The best shape of cluster for the t–J–V model on the body-centred cubic lattice at n = 2/3

Spin-½ electrons move on an infinite three-dimensional lattice, and the operators c are projected so that no site is doubly occupied. The bond vectors, in the lattice basis, are (1,0,0), (0,1,0), (0,0,1), (1,1,1). Each site has eight bonds.

  H = Σ_bonds [−t T_ij + V n_i n_j + J(S_i·S_j − (1/4) n_i n_j)],

with T_ij = Σ_σ (c†_iσ c_jσ + h.c.), n_i = n_i↑ + n_i↓ and S_i the spin at i. Here t = 1, V = 0.5 and J = 0.4. There are n = 2/3 electrons per site, and e is the ground-state energy per site.

Which of these clusters of eight sites gives the highest lower bound on e? Sites are named by position, so 100 is the site at (1,0,0).
  (a) 010 011 021 101 111 112 211 222
  (b) 000 011 101 110 111 112 121 211
  (c) 000 001 002 011 012 101 212 222
  (d) 000 001 010 011 101 211 212 222
  (e) 000 001 010 012 101 112 121 122
  (f) 000 001 010 012 021 112 121 122
  (g) 000 001 010 011 101 111 112 212
  (h) 000 001 011 012 101 111 112 122
  (i) 000 001 010 011 100 101 110 111

Bounds are rounded outwards (lower ones down, upper ones up). Gaps come from the printed numbers.

Averaging a ground state over the lattice's symmetries keeps its energy and gives equivalent terms equal means. So if a cluster operator h has the same total coefficient, for each type of term, as one cell of H − μ Σ n_i, then e − (2/3)μ = ⟨h⟩, which is at least the lowest level λ of h over all sectors of particle number and Sᶻ. Each bound has its own best μ, and a cluster's means refer to a mixture of the lowest states of h with the right density. A cell has four bonds, so with the sites numbered as listed, equal weights are:
cluster | bonds | shape | weight of a bond | of a site
(a) | 12 23 25 45 56 57 58 | tree | 4/7 | 1/8
(b) | 15 25 35 45 56 57 58 | star | 4/7 | 1/8
(c) | 12 23 24 26 35 45 67 78 | 4-ring, four dangling sites | 1/2 | 1/8
(d) | 12 13 24 25 34 57 67 78 | 4-ring, four dangling sites | 1/2 | 1/8
(e) | 12 13 25 26 37 46 68 78 | 6-ring, two dangling sites | 1/2 | 1/8
(f) | 12 13 26 37 46 57 68 78 | 6-ring, two dangling sites | 1/2 | 1/8
(g) | 12 13 16 24 25 27 34 46 56 58 67 78 | ten 4-rings | 1/3 | 1/8
(h) | 12 16 23 25 27 34 36 38 47 56 67 78 | eleven 4-rings | 1/3 | 1/8
(i) | 12 13 15 18 24 26 34 37 48 56 57 68 78 | twelve 4-rings | 4/13 | 1/8

Upper bounds come from trial states. Uncorrelated sites, filled at random, have energy 32/45. A Fermi sea with one fixed spin direction on each site (a net spin of 0.33 per site) gives e ≤ −0.1243. Separate rods holding 7/12 of the bonds, in matrix-product states of bond dimension 120, give e ≤ −0.1686. A gap is the distance from a lower bound to −0.1686, relative to the energy 32/45 + 0.1686 ≈ 0.8797 gained over the uncorrelated sites.

Each bound is at its best μ. N lists the particle numbers in one optimal mixture, with uncertified probabilities.
cluster | equal weights | optimized weights | gap | N | seconds
(a) | −1.8813 | −1.3578 | 135% | 4 (0.256), 5 (0.155), 6 (0.589) | 0.9
(b) | −1.3308 | −1.0392 | 99% | 4 (0.33), 6 (0.67) | 1
(c) | −1.9167 | −1.5567 | 158% | 5 (0.67), 6 (0.33) | 1
(d) | −1.8986 | −1.6352 | 167% | 5 (0.67), 6 (0.33) | 0.6
(e) | −1.8620 | −1.6658 | 170% | 5 (0.67), 6 (0.33) | 0.6
(f) | −1.8856 | −1.6973 | 174% | 5 (0.67), 6 (0.33) | 0.5
(g) | −1.2385 | −1.0759 | 103% | 5 (0.67), 6 (0.33) | 0.3
(h) | −1.2616 | −1.0294 | 98% | 4 (0.09), 5 (0.49), 6 (0.42) | 0.3
(i) | −1.1479 | −1.0779 | 103% | 5 (0.67), 6 (0.33) | 0.5

Cluster (h) is best after optimization, while with equal weights (i) is best. More bonds do not settle it: (i) has 13, against 12 in (h). Reweighting helps (a) most, by 0.5235.

The weights of (f), at μ = 4.85, round to
  h = −0.72(T_12 + T_13)/2 − 1.17(T_26 + T_37)/2 − 0.69(T_46 + T_57)/2 − 1.42(T_68 + T_78)/2 + 0.59(S_1·S_2 + S_1·S_3)/2 + 0.45(S_2·S_6 + S_3·S_7)/2 − 0.11(S_4·S_6 + S_5·S_7)/2 + 0.67(S_6·S_8 + S_7·S_8)/2 + 0.1(n_1 n_2 + n_1 n_3)/2 + 0.46(n_2 n_6 + n_3 n_7)/2 + 0.49(n_4 n_6 + n_5 n_7)/2 + 0.55(n_6 n_8 + n_7 n_8)/2 − 0.2 n_1 − 0.82(n_2 + n_3)/2 − 0.63(n_4 + n_5)/2 − 2.44(n_6 + n_7)/2 − 0.76 n_8.
With 0, 1, 2, … electrons the lowest levels are about 0.00, −2.19, −3.82, −4.43, −4.79, −4.931, −4.929, −4.65, −4.06. The proved minimum gives e ≥ −4.9313 + 4.85 × 2/3 ≥ −1.6980. A separate certificate, not shown, has less rounded coefficients, and its own minimum over all particle numbers gives −1.6973.

The weights of (b), at μ = 3.97, round to
  h = −4(T_15 + T_25 + T_35 + T_45 + T_56 + T_57 + T_58)/7 + 1.6(S_1·S_5 + S_2·S_5 + S_3·S_5 + S_4·S_5 + S_5·S_6 + S_5·S_7 + S_5·S_8)/7 + 1.6(n_1 n_5 + n_2 n_5 + n_3 n_5 + n_4 n_5 + n_5 n_6 + n_5 n_7 + n_5 n_8)/7 − 1.71(n_1 + n_2 + n_3 + n_4 + n_6 + n_7 + n_8)/7 − 2.26 n_5.
The levels are about 0.00, −3.07, −3.676, −3.676, −3.685, −3.680, −3.686, −3.674, −2.88. The proved minimum gives e ≥ −3.6864 + 3.97 × 2/3 ≥ −1.0398. A separate certificate with less rounded coefficients gives −1.0392.

For (h), at μ = 5.13, h is the sum over rows of the coefficient times the average of the operators.
operators | equal share | mean at equal shares (uncertified) | optimized coefficient, rounded
T_ij, total −4:
  T_12, T_16, T_25, T_34, T_38, T_47, T_56, T_78 | 2/3 | 0.41 | −1.98
  T_23, T_27, T_36, T_67 | 1/3 | 0.44 | −2.02
S_i·S_j, total 1.6:
  S_1·S_2, S_1·S_6, S_2·S_5, S_3·S_4, S_3·S_8, S_4·S_7, S_5·S_6, S_7·S_8 | 2/3 | −0.08 | 0.84
  S_2·S_3, S_2·S_7, S_3·S_6, S_6·S_7 | 1/3 | −0.04 | 0.76
n_i n_j, total 1.6:
  n_1 n_2, n_1 n_6, n_2 n_5, n_3 n_4, n_3 n_8, n_4 n_7, n_5 n_6, n_7 n_8 | 2/3 | 0.38 | 0.8
  n_2 n_3, n_2 n_7, n_3 n_6, n_6 n_7 | 1/3 | 0.22 | 0.8
n_i, total −5.13:
  n_1, n_4, n_5, n_8 | 1/2 | 0.81 | −1.06
  n_2, n_3, n_6, n_7 | 1/2 | 0.52 | −4.07
The levels are about 0.00, −2.16, −3.71, −4.13, −4.448, −4.450, −4.450, −4.423, −4.13. The proved minimum gives e ≥ −4.4503 + 5.13 × 2/3 = −1.0303. A separate certificate with less rounded coefficients gives −1.0294. Equal weights let ⟨n_1⟩ exceed ⟨n_2⟩ by 0.29, and the optimum brings both to about 0.67.

The gap 0.8608 of (h) splits among the terms of H by the difference of their uncertified means:
term | coefficient per site | mean in the bound | in the best trial state | part of the gap
T_ij | −4 | 0.38174 | 0.19606 | 0.743
S_i·S_j | 1.6 | −0.09133 | −0.04303 | 0.077
n_i n_j | 1.6 | 0.40233 | 0.42777 | 0.041

Two shapes can share H, each adding its own λ. Pairing (h) with (b) gives −1.0283, and pairing it with (a), (c), (d), (e), (f), (g) or (i) gains nothing at this precision.

Result: −1.0283 ≤ e ≤ −0.1686, a gap of 98%. The lower bound comes from pairing (h) with (b), by a separate certificate that is not shown. The best mean-field energy found, −0.1243, is too high by 0.0443 to 0.9040.

With J and V set to zero, the optimized bounds become (a) −1.8461, (b) −1.5856, (c) −2.0077, (d) −2.0988, (e) −2.1162, (f) −2.1398, (g) −1.6714, (h) −1.6356 and (i) −1.6618, so now (b) is best.